Certified correlations of the spin-½ Heisenberg orthogonal-dimer chain

Each cell n ∈ ℤ has spins aₙ, bₙ, cₙ and dₙ of length ½ (ħ = 1), and

H = Σₙ [aₙ·bₙ + aₙ·cₙ + bₙ·dₙ + cₙ·dₙ + bₙ·cₙ + dₙ·aₙ₊₁].

Bound the mean of O = cₙ·bₙ₊₁, averaged over n, in every ground state, and then other correlations.

Bounds, including those on probabilities, are rounded outwards (lower ones down, upper ones up). Widths and probabilities come from the printed bounds.

The spectrum of O runs from −0.75 to 0.25. A matrix-product state of bond dimension χ = 32 has energy at most U = −1.8389 per cell. A ground state of H is a trial state for H + tΣₙO, so if that operator's energy is at least L(t), then t⟨O⟩ ≥ L(t) − U.

For t = 0.25, that operator is the sum of the translates of

K = a₂·b₂ + 0.2 a₁·c₁ + 0.8 a₂·c₂ + 0.3 b₁·d₁ + 0.7 b₂·d₂ + 0.5 c₁·d₁ + 0.5 c₂·d₂ + 0.2 b₁·c₁ + 0.8 b₂·c₂ + 0.7 d₁·a₂ + 0.3 d₂·a₃ + 0.25 c₁·b₂.

The lowest sectors of K begin at −1.8971 for total spin ½, −1.846 for 3/2 and −1.310 for 5/2. So ⟨O⟩ ≥ (−1.898 + 1.8389)/0.25 ≥ −0.237.

For t = −0.25, take

K = 0.05 a₁·b₁ + 0.95 a₂·b₂ + 0.05 a₁·c₁ + 0.95 a₂·c₂ + b₁·d₁ + c₁·d₁ + 0.55 b₁·c₁ + 0.45 b₂·c₂ + d₁·a₂ − 0.25 c₁·b₂.

The sectors of K begin at −1.837 for total spin ½, −1.768 for 3/2, −0.797 for 5/2 and 1.4375 for 7/2. So ⟨O⟩ ≤ (−1.837 + 1.8389)/(−0.25) ≤ −0.007.

Averaged over translations, any state's density matrix on the consecutive sites c₁, d₁, a₂, b₂, c₂, d₂, a₃, b₃, c₃, d₃, a₄ (written c₁…a₄) has equal marginals on its first and last seven spins. Minimizing the energy over all such matrices, at round values of t picked with hindsight from the optimization below, gives:

t | L(t) | ⟨O⟩
−0.2 | −1.8256 | ≤ −0.066
−0.1 | −1.8315 | ≤ −0.074
−0.05 | −1.8359 | ≤ −0.060
0.05 | −1.8477 | ≥ −0.176
0.1 | −1.8552 | ≥ −0.163
0.2 | −1.8731 | ≥ −0.171

With t optimized for each side (in places only coarsely), and shown rounded, the interval closes as follows. Each row rests on separate certificates, which are not printed. Widths are fractions of the operator's spectral range.

best cluster tried of each length, by L(0) | L(0) | best t found (lower, upper) | ⟨O⟩ | width | time
a₁…c₂ | −1.861 | 0.274, −0.248 | −0.361 to −0.009 | 35% | 0.1 s
a₁…d₂ | −1.861 | 0.33, −0.198 | −0.323 to −0.021 | 30% | 0.2 s
a₁…a₃ | −1.8464 | 0.199, −0.17 | −0.217 to −0.050 | 17% | 0.3 s
b₁…c₃ | −1.8432 | 0.14636, −0.148 | −0.178 to −0.067 | 11% | 1 s
c₁…a₄ | −1.8413 | 0.11, −0.11 | −0.163 to −0.074 | 8.9% | 12 s

Without any U, c₁…a₄ allows −0.75 to 0.25; with U = −0.99999 (χ = 1), −0.737 to 0.25; with U = −1.617 (χ = 2), −0.526 to 0.210; with U = −1.8358 (χ = 4), −0.185 to −0.052.

The same method bounds other means. The last two columns, from the density matrix that gives L(0) and from the trial state, are uncertified.

operator | spectral range | proved on c₁…a₄ | width | at L(0) | trial state
aₙ·bₙ | 1 | −0.516 to −0.430 | 8.6% | −0.474 | −0.475
bₙ·cₙ | 1 | 0.2425 to 0.25 | 0.75% | 0.2497 | 0.2500
dₙ·aₙ₊₁ | 1 | −0.233 to −0.164 | 6.9% | −0.198 | −0.191
cₙ·aₙ₊₁ | 1 | 0.095 to 0.147 | 5.2% | 0.122 | 0.114
aₙ·dₙ | 1 | 0.226 to 0.242 | 1.6% | 0.234 | 0.233
cₙ·bₙ₊₁ | 1 | −0.163 to −0.074 | 8.9% | −0.119 | −0.102
aₙ·aₙ₊₁ | 1 | −0.115 to −0.055 | 6.0% | −0.085 | −0.075
aₙ·bₙ₊₁ | 1 | 0.048 to 0.114 | 6.6% | 0.082 | 0.062
dₙ·aₙ₊₂ | 1 | 0.019 to 0.093 | 7.4% | 0.060 | 0.027

These averages over n have consequences. The spins aₙ and bₙ are entangled for at least some n, as −0.43 < −0.25, the limit for separable states, and form a singlet with mean probability 68.0 to 76.6%. The term bₙ·cₙ has a positive mean energy, at least 0.242.